Lower bounds from spin-reflection positivity for an acyclic C₁₁H₁₃ non-Kekulé triradical in the Hubbard model

The molecule is C₁₁H₁₃, with the SMILES [CH2]C(=C)C(C=C([CH2])[CH2])=CC=C. Its 11 carbons, numbered in that order, have one π orbital each, and the 10 bonds are 1–2–3, 4–5–6–7, 9–10–11, 2–4, 4–9 and 6–8. The Hamiltonian is H = −t Σ hᵢⱼ + U Σ nᵢ↑nᵢ↓, where hᵢⱼ = Σσ (c†ᵢσ cⱼσ + h.c.) hops along a bond. Here t = 1 and U = 2, so energies are in units of t.

E(M) is the lowest energy of this finite lattice model with 11 π electrons and Sᶻ = M, that is, with total spin at least M. We certify these energies and the spin gap.

Bounds are rounded outwards (lower ones down, upper ones up), unless marked ≈. Differences and percentages come from the printed numbers, and errors marked < are rounded up.

Atoms 2, 5, 7, 8, 9 and 11 form one sublattice, against five in the other, and we start from half the difference, M = 1/2. Exchange particles and holes for the down spins, with a sign on one sublattice. A state becomes a 462×462 matrix W, indexed by the occupations a of six up electrons and b of six down holes. H acts as L(W) = TW + WT + D∘W, where T is the spinless hopping, ∘ multiplies entries, and D(a, b) = 12 − 2a·b. The cross term is minus a Gram matrix.

Replacing a Hermitian W by |W| can't raise that term and changes no other, so some lowest state has W₀ ⪰ 0 (Lieb). If W ≻ 0 and L(W) ⪰ eW, then E(1/2) tr(W₀W) = tr(W₀L(W)) ≥ e tr(W₀W). This matrix form of Barta's bound needs only 462×462 factorizations for 213,444 amplitudes. The Hückel levels are ±2.168, ±1.662, ±1.414, ±0.735 and 0 (three times). W = 1 has L(W) = 2T, so the lowest six give e ≈ 2×(−5.979) = −11.958. The best determinant found gives −7.48687 and a converged Lanczos vector −7.99654. Errors below are measured from the latter, as shares of the correlation energy between the two, 0.50967.

The matrix exp(−βT) is a projected spin-density-wave state, and multiplying its entries by exp(−gD), a Gutzwiller factor, keeps it positive. With tr W² = 1 and δ = 10⁻⁷ added to the diagonal, the largest e and the Rayleigh quotient bracket E(1/2) (a dash is below −100):

β | g = 0 | g = 0.05 | g = 0.1 | g = 0.2 | g = 0.3
0.3 | [−9.6, −5.0] | [−9.7, −4.7] | [−9.9, −4.4] | [−10.2, −3.7] | [−10.4, −3.2]
0.5 | [−8.79, −6.6] | [−8.93, −6.4] | [−9.1, −6.1] | [−9.5, −5.4] | [−9.8, −4.8]
0.7 | [−19, −7.30] | [−8.92, −7.22] | [−8.64, −7.06] | [−8.95, −6.5] | [−9.3, −5.9]
1.5 | [–, −7.50] | [−41, −7.72] | [−16.7, −7.85] | [−8.37, −7.84] | [−8.59, −7.52]
3 | [–, −7.26] | [−57, −7.55] | [−28, −7.75] | [−16.4, −7.912] | [−14.0, −7.74]
10 | [–, −7.15] | [–, −7.45] | [−65, −7.67] | [−41, −7.85] | [−34, −7.71]

The best lower bound here, at β = 1.5 and g = 0.2, errs by 73%, and the best upper bound, at β = 3 and g = 0.2, by 17%. The latter state's own lower bound is worse than that of W = 1. Lanczos vectors grown from W = 1 needn't be positive, so δ is tuned for their lower bounds.

steps | least eigenvalue of W | δ | E(1/2) ≥ | error | E(1/2) ≤ | error
4 | −0.02 | 0.1 | −9.56 | 307% | −6.767 | 241%
8 | −0.007 | 0.03 | −8.59 | 116% | −7.910 | 17%
12 | −0.002 | 0.03 | −9.20 | 236% | −7.9876 | 1.8%
16 | −2×10⁻⁴ | 0.003 | −8.76 | 150% | −7.9926 | 0.77%
24 | −3×10⁻⁴ | 0.003 | −8.64 | 126% | −7.9940 | 0.50%
32 | −9×10⁻⁵ | 0.001 | −8.38 | 75% | −7.9954 | 0.22%
48 | −2×10⁻⁶ | 10⁻⁴ | −8.068 | 14% | −7.99654 | <0.002%

After 101 Lanczos steps, W's eigenvalues begin 0.749, 0.404, 0.328, 0.158 and 0.150. With δ = 10⁻⁹ it proves −7.99655 ≤ E(1/2) ≤ −7.99654, in 3.5 s. Other sectors go the same way.

M | size of W | free electrons | E(M) ≥ | E(M) ≤ | E(M) − E(M − 1)
1/2 | 462 | −11.958 | −7.9966 | −7.9965 | –
3/2 | 330 | −11.958 | −7.9663 | −7.9661 | [0.0302, 0.0305]
5/2 | 165 | −10.488 | −7.0391 | −7.0390 | [0.9270, 0.9273]
7/2 | 55 | −7.660 | −5.1654 | −5.1653 | [1.8736, 1.8738]
9/2 | 11 | −4.336 | −2.8893 | −2.8892 | [2.2760, 2.2762]
11/2 | 1 | 0.000 | 0.0000 | 0.0000 | [2.8892, 2.8893]

So the ground state is a doublet, and the lowest state of higher spin is 0.0302 to 0.0305 above it, against 0.000 for free electrons.